Hydrogen in a hard sphere with a trigonal field and a magnetic field

In atomic units and without spin, H = ½(p + A)² − 1/r + (x³ − 3xy²), with A = (−y, x, 0), in the continuum ball r < 2, with ψ = 0 at its wall. Enclose E, the lowest level with L_z ≡ 0 mod 3 and even parity in z. Levels are counted within that sector.

Bounds are rounded outwards (lower ones and floors down, upper ones up). Gaps come from the printed numbers.

Split off U = (x³ − 3xy²) + 0.5(x² + y²), which is at least −8 in the ball. The rest, including L_z, separates, and local energies bound its first levels:
level | orbital (m) | at least | with U = −8
1 | 1s | −0.126 | −8.126
2 | 4f (−3) | 2.342 | −5.658
3 | 3d (0) | 3.327 | −4.673
4 | 2s | 3.327 | −4.673
5 | 7i (−6) | 7.139 | −0.861
6 | 6h (−3) | 7.245 | −0.755
7 | 5g (0) | 7.646 | −0.354
8 | 4f (3) | 8.342 | 0.342
9 | 4d (0) | 9.314 | 1.314
10 | 3s | 9.314 | 1.314
11 | 5f (−3) | 9.631 | 1.631
12 | 7i (0) | 13.139 | 5.139

Try f = (2 − r)Y(0, 0), where Y(ℓ, m) are normalized spherical harmonics with Condon–Shortley signs.
  (x³ − 3xy²)Y(0, 0) = r³[−(2√35/35)Y(3, 3) + (2√35/35)Y(3, −3)], and ⟨r³⟩ = 10/7.
  (x² + y²)Y(0, 0) = r²[(2/3)Y(0, 0) − (2√5/15)Y(2, 0)], and ⟨r²⟩ = 8/7.
With ⟨½p²⟩ = 5/4 and ⟨1/r⟩ = 5/4, E ≤ 1.25 − 1.25 + 8/21 ≤ 0.381, and the variance is 1.954. Temple's bound E ≥ ⟨H⟩ − variance/(ρ − ⟨H⟩) needs a floor ρ under level 2 but above ⟨H⟩, and −5.658 is too low.

To raise it, replace U by sU − 8(1 − s), so that every level rises with s. A floor ρ for one level then stays valid at larger s. There, each negative root of (H − ρ)v = μ(H − ρ)²v in a basis gives a floor ρ + 1/μ for one of the levels below (Lehmann). With 190 polynomials, and each s chosen beforehand from their Ritz values:
s | floor used | new floors, from level 1 | seconds, given the matrices
0.35 | 5.139 for level 12 | −5.240, −2.718, −1.800, −1.574, 2.027, 2.350, 2.752, 3.396, 4.180, 4.191, 4.892 | 0.02
0.4 | 4.892 for level 11 | −4.830, −2.320, −1.391, −1.122, 2.417, 2.786, 3.208, 3.823, 4.588, 4.601 | 0.02
0.45 | 4.588 for level 9 | −4.421, −1.926, −0.981, −0.669, 2.804, 3.218, 3.664, 4.248 | 0.02
0.5 | 4.248 for level 8 | −4.012, −1.535, −0.572, −0.216, 3.189, 3.647, 4.118 | 0.02
0.55 | 3.647 for level 6 | −3.604, −1.147, −0.163, 0.238, 3.561 | 0.02
0.9 | 3.561 for level 5 | −0.760, 1.499, 2.696, 3.398 | 0.02
0.95 | 3.398 for level 4 | −0.355, 1.870, 3.104 | 0.02
1 | 3.104 for level 3 | 0.049, 2.239 | 0.02
With ρ = 2.239 as the floor for level 2, the single function f gives E ≥ 0.3810 − 1.954/1.858 ≥ −0.7. Three orthogonal functions, each normalized, do better:
function | row of H | row of H² | coefficient
(2 − r)Y(0, 0) | 0.381, 0.913, −0.666 | 2.099, 6.261, −8.169 | 20
(2 − r)(r − 1)Y(0, 0) | 0.913, 3.944, −0.881 | 6.261, 26.788, −16.322 | −4
r³(2 − r)Y(3, 3) | −0.666, −0.881, 10.213 | −8.169, −16.322, 136.276 | 1
That mixture has ⟨H⟩ ≈ 60.045/417 ≈ 0.144, ⟨H²⟩ ≈ 206.54/417 ≈ 0.495 and variance 0.474, so −0.09 ≤ E ≤ 0.15.

Lehmann's lower bound is Temple's for the best mixture. Here it and Ritz's upper bound use polynomials in r, x, y and z that vanish at the wall, and Δ ≈ 2.19 is the distance to level 2.
degree | functions | Lehmann from 2.239 | Ritz | gap/Δ | seconds, given the matrices
1 | 1 | −0.7 | 0.4 | 0.50 | 0.004
2 | 2 | −0.12 | 0.17 | 0.13 | 0.004
3 | 4 | −0.03 | 0.15 | 0.082 | 0.006
4 | 8 | 0.026 | 0.076 | 0.023 | 0.005
5 | 13 | 0.0461 | 0.0556 | 0.0043 | 0.004
7 | 30 | 0.0484 | 0.0513 | 0.0013 | 0.005
9 | 57 | 0.04901 | 0.04924 | 1.1e-4 | 0.005
11 | 98 | 0.049046 | 0.049068 | 1.0e-5 | 0.008
14 | 190 | 0.0490600 | 0.0490625 | 1.1e-6 | 0.02
The first floor, −5.658, is below E itself.

The best function has ⟨x³ − 3xy²⟩ ≈ −0.234 (f has 0) and ⟨x² + y²⟩ ≈ 0.607 (f has 0.762), and its largest weights are 0.9679 on Y(0, 0), 0.0282 on Y(3, −3), 0.0029 on Y(3, 3), 8.3e-4 on Y(6, −6) and 1.1e-4 on Y(2, 0) (uncertified).

Scaling the applied fields:
factor | steps in s | level 2's floor before | after | lower | upper
0.1 | 1 | 2.527 | 3.323 | −0.12302 | −0.12301
0.3 | 2 | 0.927 | 3.274 | −0.10731 | −0.10730
0.7 | 5 | −2.358 | 2.815 | −0.03328 | −0.03326
1 | 8 | −5.658 | 2.239 | 0.04906 | 0.04907
At factor 1.3 no bound was found.